Lehmann's bounds on three ¹Σ⁺ levels of He₂H³⁺ (line with spacings R and 3R/2, R = 1.25 bohr)

Two electrons move in the continuum around fixed nuclei: He(1), H and He(2) lie on a line in that order, with spacings R and 3R/2, where R = 1.25. In atomic units Ĥ = h₁ + h₂ + 1/r₁₂, with h = −∇²/2 − 2/r_He(1) − 1/r_H − 2/r_He(2). Energies omit the nuclear repulsion, 2/1.25 + 2/1.875 + 4/3.125 ≈ 3.947. The point group is C∞v, of whose rotations about the z axis only multiples of 45° are used to sort the states. In the sector ¹Σ⁺ (totally symmetric), the levels are E₀ ≤ E₁ ≤ …, with each multiplet counted once. Enclose the lowest few together.

Energy bounds are rounded outwards (lower ones and ρ down, upper ones up), and certified gaps are rounded up. Heights above E₀ and their percentages come from the printed bounds.

The states of h below −0.566 are counted by the eigenvalues above 1 of its Birman–Schwinger kernel. Expanding that in 1950 Sturmians, with a bound on the rest, shows that eigenvalue number 32 is at most 0.976, so there are only 31: 11×σ + 6×π + 3×δ + φ. Gaussian orbitals |i⟩ approximate those, and 3×π + 5×σ + δ more allow for correlation. Bounds on their residuals prove h ≥ Σ eᵢ|i⟩⟨i| − 0.566(1 − P), where P projects on all 44. These are the main ones used below, with their radius about the centre of charge, their mean inverse distance from each kind of centre (which shows where they sit) and their e:

orbital | √⟨r²⟩ | ⟨1/r_He(1)⟩ | ⟨1/r_H⟩ | ⟨1/r_He(2)⟩ | e
1σ | 1.50 | 1.77 | 1.00 | 0.42 | −3.549
2σ | 1.73 | 0.48 | 0.59 | 1.85 | −3.200
3σ | 1.51 | 0.90 | 1.17 | 0.71 | −2.221
4σ | 2.8 | 0.51 | 0.51 | 0.36 | −1.421
5σ | 3.3 | 0.36 | 0.37 | 0.52 | −1.250

Without repulsion a configuration has its bare energy, the sum of its e. A state with an electron outside P is only known to lie above −3.549 − 0.566 = −4.115, a ceiling on every bound from these orbitals. Bazley's projection restores part of the repulsion: by Cauchy–Schwarz, 1/r₁₂ is at least the operator that is (Q r₁₂ Q)⁻¹ on a set Q of configurations and 0 elsewhere, so that replacement lowers every level.

Alone in Q, a configuration is lifted by 1/⟨r₁₂⟩, which is less than its true ⟨1/r₁₂⟩, while the others stay at their bare energies. The lowest few are:

sector | configuration | bare | ⟨r₁₂⟩ | bare + 1/⟨r₁₂⟩ | ⟨1/r₁₂⟩
¹Σ⁺ | (1σ)² | −3.549 − 3.549 = −7.098 | 1.284 | −6.32 | 1.11
¹Σ⁺ | 1σ 2σ | −3.549 − 3.200 = −6.749 | 2.460 | −6.34 | 0.580
¹Σ⁺ | (2σ)² | −3.200 − 3.200 = −6.400 | 1.393 | −5.68 | 1.11
¹Σ⁺ | 1σ 3σ | −3.549 − 2.221 = −5.770 | 1.662 | −5.17 | 0.919
¹Σ⁺ | 2σ 3σ | −3.200 − 2.221 = −5.421 | 1.979 | −4.92 | 0.730
¹Σ⁺ | 1σ 4σ | −3.549 − 1.421 = −4.970 | 2.671 | −4.60 | 0.507
¹Σ⁺ | 1σ 5σ | −3.549 − 1.250 = −4.799 | 3.648 | −4.52 | 0.366

That projection supplies a ρ ≤ Eₙ. Take the lowest n Ritz functions ψ of K correlated Gaussians, with upper bounds λ and residuals r = (Ĥ − λ)ψ. If their matrix of (Ĥ − x)(Ĥ − ρ) has k negative eigenvalues, then at least k levels lie between x and ρ, so Eₙ₋ₖ > x. That is Lehmann's bound. Even with half its kinetic energy, h is certified to stay above −6.2. So with T the electrons' kinetic energy and any s > 0, Ĥ + c ≥ (T + s)/2 for c = 12.4 + s/2. Dividing the product by Ĥ + c gives a weighted bound, in which (ρ + c)μ takes the place of ‖r‖² when x is near λ, for a certified μ ≥ 2⟨r|(T + s)⁻¹|r⟩. For comparison, "one by one" estimates the gap from applying that to single functions from the top down, each taking as its ρ the better of the result for the level above and Bazley's bound on it.

¹Σ⁺ has 16·17/2 (σ⊗σ) + 9·10/2 (π⊗π) + 4·5/2 (δ⊗δ) + 1·2/2 (φ⊗φ) = 192 configurations. With Q made from the lowest orbitals:

orbitals | size of Q | E₀ ≥ | E₁ ≥ | E₂ ≥ | E₃ ≥
1 | 1 | −6.749 | −6.400 | −6.320 | −5.770
2 | 3 | −6.447 | −6.126 | −5.770 | −5.567
3 | 6 | −6.439 | −6.102 | −5.552 | −5.074
5 | 7 | −6.437 | −6.101 | −5.551 | −5.073
8 | 13 | −6.433 | −6.087 | −5.545 | −5.070
12 | 25 | −6.432 | −6.076 | −5.531 | −5.045
18 | 47 | −6.430 | −6.071 | −5.525 | −5.038
31 | 94 | −6.430 | −6.066 | −5.519 | −5.030
37 | 134 | −6.425 | −6.039 | −5.494 | −5.016
44 | 192 | −6.422 | −6.011 | −5.468 | −4.975

Take n = 3, ρ = −4.975, s = 2 and c = 13.4. In brackets is each Ritz value's gap to its weighted lower bound, with both rounded outwards:

K | λ₀ | λ₁ | λ₂ | seconds
12 | −6.355 (1.022) | −5.861 (1.441) | −5.347 (1.567) | 0.3
24 | −6.392 (0.248) | −5.935 (0.361) | −5.396 (0.756) | 0.6
48 | −6.409 (0.043) | −5.951 (0.072) | −5.412 (0.162) | 1.4
96 | −6.4120 (0.0052) | −5.954 (0.013) | −5.416 (0.022) | 4.8
192 | −6.41238 (0.00053) | −5.9553 (0.0011) | −5.4167 (0.0025) | 17
384 | −6.412414 (0.000045) | −5.95534 (0.00012) | −5.41679 (0.00021) | 73

At K = 384, the certified gaps compare with the estimates from the matrix's diagonal alone:

level | ‖r‖²/(ρ − λ) | unweighted gap | μ(ρ + c)/(ρ − λ) | weighted gap | one by one
E₀ | 0.166/1.437414 ≈ 0.12 | 0.12 | 7.47×10⁻⁶·8.425/1.437414 ≈ 4.4×10⁻⁵ | 0.000045 | 0.00012
E₁ | 0.138/0.98034 ≈ 0.14 | 0.15 | 1.18×10⁻⁵·8.425/0.98034 ≈ 0.00010 | 0.00012 | 0.00017
E₂ | 0.104/0.44179 ≈ 0.24 | 0.24 | 1.06×10⁻⁵·8.425/0.44179 ≈ 0.00020 | 0.00021 | 0.00020

level | leading configurations (uncertified) | best enclosure | height above E₀
E₀ | 1σ 2σ 63%, (1σ)² 31% | [−6.412459, −6.412414] | —
E₁ | (1σ)² 63%, 1σ 2σ 28% | [−5.95546, −5.95534] | [0.456954, 0.457119] (±0.018%)
E₂ | (2σ)² 80%, 2σ 3σ 10% | [−5.41700, −5.41679] | [0.995414, 0.995669] (±0.013%)